A Delsarte–Yudin test of an eigenspace embedding of the Clebsch graph as a ground state of 1/(r² + 1) on S⁹

N = 16 classical particles lie on the unit sphere in ℝ¹⁰, and r is the chord between two. The energy E sums 1/(r² + 1) over all 120 pairs, and E₀ is its minimum. The candidate is the vertices of the Clebsch graph, which is distance-regular with intersection array {5, 4; 1, 2}, projected on the eigenspace 1 of its adjacency matrix and normalized.

Bounds are rounded outwards (lower ones down, upper ones up). Unlike other decimals, differences from a bound (also as percentages) use its printed value.

A vertex has 5, 10 others at graph distances 1, 2. The eigenvalue equation for the inner products t_i at distance i reads 5t₁ = 1, 1 + 4t₂ = t₁, so they are 1/5, −1/5. Their squares sum to 8/5 over all vertices, which confirms the dimension 16/(8/5) = 10.

With t = x·y = 1 − r²/2, a pair has f(t) = 1/(3 − 2t). The zonal polynomials of S⁹ are P₁ = t, P₂ = (10t² − 1)/9, P₃ = (4t³ − t)/3, … Decimals are calculated from unrounded values, and then rounded.
t | partners n | f | P₂ | P₃
−1/5 | 10 | 5/17 | −1/15 | 7/125
1/5 | 5 | 5/13 | −1/15 | −7/125
So E/N = ½ Σ n f = 1075/442. The candidate's structure factors S_k = 1 + Σ n P_k are S₁ = 0, S₂ = 0, S₃ = 32/25, so it's a 2-design. Any configuration's S_k are sums of squares, and for h = Σ c_k P_k,
2E/N = 16c₀ − h(1) + Σ n (f − h) + Σ_(k≥1) c_k S_k.
A bound needs h ≤ f and c₁, c₂, … ≥ 0.

Interpolating f at its own −1/5, −1/5, 1/5, 1/5 gives Newton coefficients 5/17, 50/289, 500/3757, 5000/48841, and h = 17025/48841 + (12100/48841) P₁ + (6750/48841) P₂ + (3750/48841) P₃. It proves E₀/N ≥ 2.3829, and misses the candidate by (c₃S₃)/2 ≈ 0.049.

In an ideal 2-design, the 15 partners would have Σt = −1, Σt² = 3/5. Radau quadrature puts them at −1 and the root of 35t + 1, with weights 0.59, 14.41. The divided differences of f at −1, −1/35, −1/35 are
order 0: 1/5, 35/107, 35/107
order 1: 14/107, 2450/11449
order 2: 980/11449
Newton's products expand as
t + 1 = 1 + P₁
(t + 1)(t + 1/35) = 9/70 + (36/35) P₁ + (9/10) P₂
So h = 19569/57245 + (2506/11449) P₁ + (882/11449) P₂. The slack f − h = (980/11449)(t + 1)(t + 1/35)²/(3/2 − t) is nonnegative on [−1, 1). Hence E₀/N ≥ (16c₀ − h(1))/2 = (16 × 19569/57245 − 36509/57245)/2, and
2.4158 ≤ E₀/N ≤ 2.4322.

These bounds differ by 0.0164, which is 8.5% of the 0.194 saved over random positions. Of the slack, 36.4% comes from t = −1/5 and 63.6% from t = 1/5. The candidate is not a ground state: numerical descent reaches a verified E/N ≤ 2.4209, which is below the candidate's E/N by 0.0112, or 68% of the gap. So 2.4158 ≤ E₀/N ≤ 2.4209.

Lower degrees give 2.393 (degree 1, contacts at −0.067).